Contact forces on a line: energy bounds for AAAABB with masses 1 : 3

Particles on a continuous line, at zero total momentum, have H = Σpᵢ²/2mᵢ − Σgᵢⱼ δ(xᵢ − xⱼ), with ħ = 1, masses m_A = 1 and m_B = 3, and couplings g_AA = 2, g_AB = 1 and g_BB = 2. Like particles are bosons. Bound the bottom E of the spectrum of AAAABB, and test its stability.

Bounds given as decimals are rounded outwards (lower ones down, upper ones up), and decimal values of ε down. Percentages come from the printed numbers.

Pairs. If the kinetic energy is shared out as Σaᵢⱼpᵢⱼ², with pᵢⱼ conjugate to xᵢ − xⱼ, each attractive pair contributes at least −g²/4a. With μ the reduced mass, the naive a = 1/(10μ) drops the pairs' overall motion, and Hall and Post's a = (mᵢ + mⱼ)/(2μΣm) does not. Their optimized version also mixes spectators' momenta into each pᵢⱼ (particles are numbered alphabetically). Percentages are gaps to the best upper bound, relative to its size.
The attractive pairs AA, AB and BB get a = (1/5, 2/15, 1/15) and E ≥ 6 × (−5) + 8 × (−15/8) − 15 = −60 (134%), or a = (1/5, 4/15, 1/5) and E ≥ 6 × (−5) + 8 × (−15/16) − 5 = −85/2 (66%). With p₁₂ = (p₁ − p₂)/2, p₁₅ = (p₁ − p₅)/2 − (5/38)(p₂ + p₃ + p₄) − (9/38)p₆ and p₅₆ = (p₅ − p₆)/2, the shares can be a = (0.36666, 0.16712, 0.24074), rounded down, and E ≥ −32.49 (27%).

Orderings. Cut space into the orderings of the particles, and split each contact's g into shares y and y′ for the two orderings that meet there. In one ordering, give the particles numbers u that step up by y from left to right. Completing the squares |∂ᵢΨ + 2mᵢuᵢΨ|², with Σmu shifted to 0, absorbs those shares and leaves the energy ε = −2[Σmu² − (Σmu)²/Σm], so E ≥ min ε. One choice is y = g/2. Another is Barta's, 2mᵢuᵢ = −∂ᵢ ln ψ for ψ = exp(−Σκᵢⱼ|xᵢ − xⱼ|) with κ = μg, and then ε is ψ's local energy. Mirror images are counted together.
Here κ = 1 (AA), 3/4 (AB) and 3 (BB).
ordering | ε for y = g/2 | 2mu from ψ | its ε
AAAABB | −43 | −9/2, −5/2, −1/2, 3/2, 0, 6 | −41/2
AAABAB | −119/5 | −9/2, −5/2, −1/2, −3/2, 3, 6 | −97/4
AAABBA | −28 | −9/2, −5/2, −1/2, −3/2, 9/2, 9/2 | −109/4
AABAAB | −134/5 | −9/2, −5/2, −3, 1, 3, 6 | −103/4
AABABA | −71/5 | −9/2, −5/2, −3, 1, 9/2, 9/2 | −115/4
AABBAA | −23 | −9/2, −5/2, −3, 3, 5/2, 9/2 | −59/2
ABAAAB | −191/5 | −9/2, −9/2, −1, 1, 3, 6 | −25
ABAABA | −22 | −9/2, −9/2, −1, 1, 9/2, 9/2 | −28
BAAAAB | −58 | −6, −3, −1, 1, 3, 6 | −22
Halving is limited by BAAAAB, where u = (0, 1/2, 3/2, 5/2, 7/2, 4) and E ≥ −2[69 − 20²/10] = −58 (126%). Barta's choice is limited by AABBAA, and gives E ≥ −59/2 (15%).

Best shares. Maximizing min ε, with y + y′ ≥ g at each contact, is a convex problem, whose solution is rounded here. The last column compares its multipliers with the orderings' probabilities in the best one-term trial state, each rounded so that they add up to 1.
ordering | y | ε | probability
AAAABB | 1, 1, 1, −0.369, 1 | −25.77 | 0.138 / 0.168
AAABAB | 1, 1, 0.224, 1.369, −0.114 | −25.77 | 0.119 / 0.129
AAABBA | 1, 1, 0.115, 1, 1.114 | −25.78 | 0.204 / 0.190
AABAAB | 1, 0.795, 0.776, 1, −0.197 | −25.77 | 0.099 / 0.102
AABABA | 1, 0.704, 0.885, 0.389, 1.197 | −25.77 | 0.165 / 0.150
AABBAA | 1, 0.611, 1, 0.611, 1 | −25.77 | 0.112 / 0.098
ABAAAB | 1.354, 0.205, 1, 1, −0.275 | −25.77 | 0.077 / 0.078
ABAABA | 1.275, 0.296, 1, 0.296, 1.275 | −25.76 | 0.062 / 0.058
BAAAAB | −0.354, 1, 1, 1, −0.354 | −25.76 | 0.024 / 0.027
So E ≥ −25.78, and with six decimals in y, E ≥ −25.77 (0.55%, 0.1 s).

Upper bounds. The state exp(−Σ c × gap between neighbours) is continuous if each rate c depends only on the two groups that the gap separates, and an ordering then has weight Π1/c, as does its mirror image.
Barta's ψ has c = 9/2 (A|AAABB), 6 (B|AAAAB), 7 (AA|AABB), 9 (AB|AAAB), 6 (BB|AAAA), 15/2 (AAA|ABB) and 10 (AAB|AAB), and the weighted mean of its ε gives E ≤ −25.43. Rates (4.4, 6.5, 7, 9.1, 7, 7.9, 10) give −25.60, and a sum of six such terms gives −25.63 (3.0 s).

Result. The same method bounds the fragments, whose energies are the break-up thresholds. For the whole cluster, −25.77 ≤ E ≤ −25.63. The thresholds obey E(AAAAB) ≥ −14.89, E(AAABB) ≥ −14.80, E(AAAA) + E(BB) ≥ −13.00 and E(AABB) + E(AA) ≥ −8.99, and the rest are no lower than the last, so AAAABB is stable by at least 10.